A Coulomb centre in an anisotropic trap

(a) A particle in three dimensions has H = p₁² + p₂² + (1/4)p₃² − 4/r + 4y² + z²/4, with ħ = 1 and momenta p₁, p₂, p₃ along x, y, z. Enclose its lowest energy E₀.
(b) As in (a), with H = p₁² + p₂² + (4/9)p₃² − 4/r + 4y² + z²/4.
(c) As in (a), with H = p₁² + p₂² + (9/4)p₃² − 4/r + 4y² + z²/4.

Bounds are rounded outwards (lower ones down, upper ones up). Gaps and percentages come from the rounded numbers as printed.

(a) Split the coefficient of pᵢ² as sᵢ² + tᵢ². Expanding Σ‖(sᵢ∂ᵢ + κxᵢ/r)ψ‖² ≥ 0 gives Σsᵢ²pᵢ² ≥ (κ/r)Σsᵢ(1 − xᵢ²/r²) − κ², and the last sum is at least that of the two smallest sᵢ, so κ can be set to cancel the Coulomb term. The rest of each kinetic term goes to the trap, as t²p² + w²x² ≥ tw.

All of the kinetic energy: s = (1, 1, 1/2) needs κ = 4/(1/2 + 1) = 8/3, so E₀ ≥ −64/9 > −7.12.

One share for all axes: s = (24/25, 24/25, 12/25) leaves t = (7/25, 7/25, 7/50), and needs κ = 4/(12/25 + 24/25) = 25/9, so E₀ ≥ −625/81 + 14/25 + 7/100 = −57397/8100 > −7.09.

A share for each axis: s = (1, 24/25, 1/2) leaves t = (0, 7/25, 0), and needs κ = 4/(1/2 + 24/25) = 200/73, so E₀ ≥ −40000/5329 + 14/25 > −6.95.

A radial state sees the averages over the axes, (3/4)(−∇² + V) with V = 17r²/9 − 16/(3r); call the bracket's lowest level ε. The state ψ = e^(−ar) has ⟨rⁿ⁺¹⟩/⟨rⁿ⟩ = (n + 3)/(2a), and kinetic energy a². So ⟨−∇² + V⟩ = a² + 17/(3a²) − 16a/3, which has a minimum near a = 2.90, and a = 3 gives ε ≤ 9 + 17/27 − 16 = −172/27 < −6.37. Hence, from the unrounded value, E₀ ≤ (3/4)ε ≤ −43/9 < −4.77.

So −6.95 ≤ E₀ ≤ −4.77, a gap of 32% of the kinetic energy (6.82). Numerically (uncertified) E₀ ≈ −5.480. On the same scale the lower bounds −7.12, −7.09 and −6.95 miss it by 24%, 24% and 22%, and the upper by 10%.

(b) All of the kinetic energy: s = (1, 1, 2/3) needs κ = 4/(2/3 + 1) = 12/5, so E₀ ≥ −144/25 = −5.76.

One share for all axes: s = (24/25, 24/25, 16/25) leaves t = (7/25, 7/25, 14/75), and needs κ = 4/(16/25 + 24/25) = 5/2, so E₀ ≥ −25/4 + 14/25 + 7/75 = −1679/300 > −5.60.

A share for each axis: s = (1, 24/25, 2/3) leaves t = (0, 7/25, 0), and needs κ = 4/(2/3 + 24/25) = 150/61, so E₀ ≥ −22500/3721 + 14/25 > −5.49.

A radial state sees the averages over the axes, (22/27)(−∇² + V) with V = 153r²/88 − 54/(11r); call the bracket's lowest level ε. The state ψ = e^(−ar) has ⟨rⁿ⁺¹⟩/⟨rⁿ⟩ = (n + 3)/(2a), and kinetic energy a². So ⟨−∇² + V⟩ = a² + 459/(88a²) − 54a/11, which has a minimum near a = 2.72, and a = 8/3 gives ε ≤ 64/9 + 4131/5632 − 144/11 = −24175/4608 < −5.24. Hence, from the unrounded value, E₀ ≤ (22/27)ε ≤ −265925/62208 < −4.27.

So −5.49 ≤ E₀ ≤ −4.27, a gap of 20% of the kinetic energy (6.06). Numerically (uncertified) E₀ ≈ −4.541. On the same scale the lower bounds −5.76, −5.60 and −5.49 miss it by 20%, 17% and 16%, and the upper by 4.5%.

(c) All of the kinetic energy: s = (1, 1, 3/2) needs κ = 4/(1 + 1) = 2, so E₀ ≥ −4.

One share for all axes: s = (24/25, 24/25, 36/25) leaves t = (7/25, 7/25, 21/50), and needs κ = 4/(24/25 + 24/25) = 25/12, so E₀ ≥ −625/144 + 14/25 + 21/100 = −12853/3600 > −3.58.

A share for each axis: s = (1, 12/13, 6/5) leaves t = (0, 5/13, 9/10), and needs κ = 4/(12/13 + 1) = 52/25, so E₀ ≥ −2704/625 + 10/13 + 9/20 > −3.11.

A radial state sees the averages over the axes, (17/12)(−∇² + V) with V = r² − 48/(17r); call the bracket's lowest level ε. Take ψ = (1 + 3r/2)φ with φ = e^(−5r/2), so that ψ′/φ = −15r/4 − 1. Averaging over the normalized φ², ⟨rⁿ⁺¹⟩/⟨rⁿ⟩ = (n + 3)/5, so ⟨1/r⟩ = 5/2, ⟨r⟩ = 3/5, ⟨r²⟩ = 12/25, ⟨r³⟩ = 12/25 and ⟨r⁴⟩ = 72/125. Then
  norm = ⟨9r²/4 + 3r + 1⟩ = 27/25 + 9/5 + 1 = 97/25
  kinetic = ⟨225r²/16 + 15r/2 + 1⟩ = 27/4 + 9/2 + 1 = 49/4
  potential = ⟨9r⁴/4 + 3r³ + r² − 108r/17 − 144/17 − 48/(17r)⟩ = 162/125 + 36/25 + 12/25 − 324/85 − 144/17 − 120/17 = −34266/2125
and ε ≤ (49/4 − 34266/2125)/(97/25) < −0.99. Hence, from the unrounded value, E₀ ≤ (17/12)ε ≤ −32939/23280 < −1.41.

So −3.11 ≤ E₀ ≤ −1.41, a gap of 40% of the kinetic energy (4.30). Numerically (uncertified) E₀ ≈ −1.994. On the same scale the lower bounds −4.00, −3.58 and −3.11 miss it by 47%, 37% and 26%, and the upper by 14%.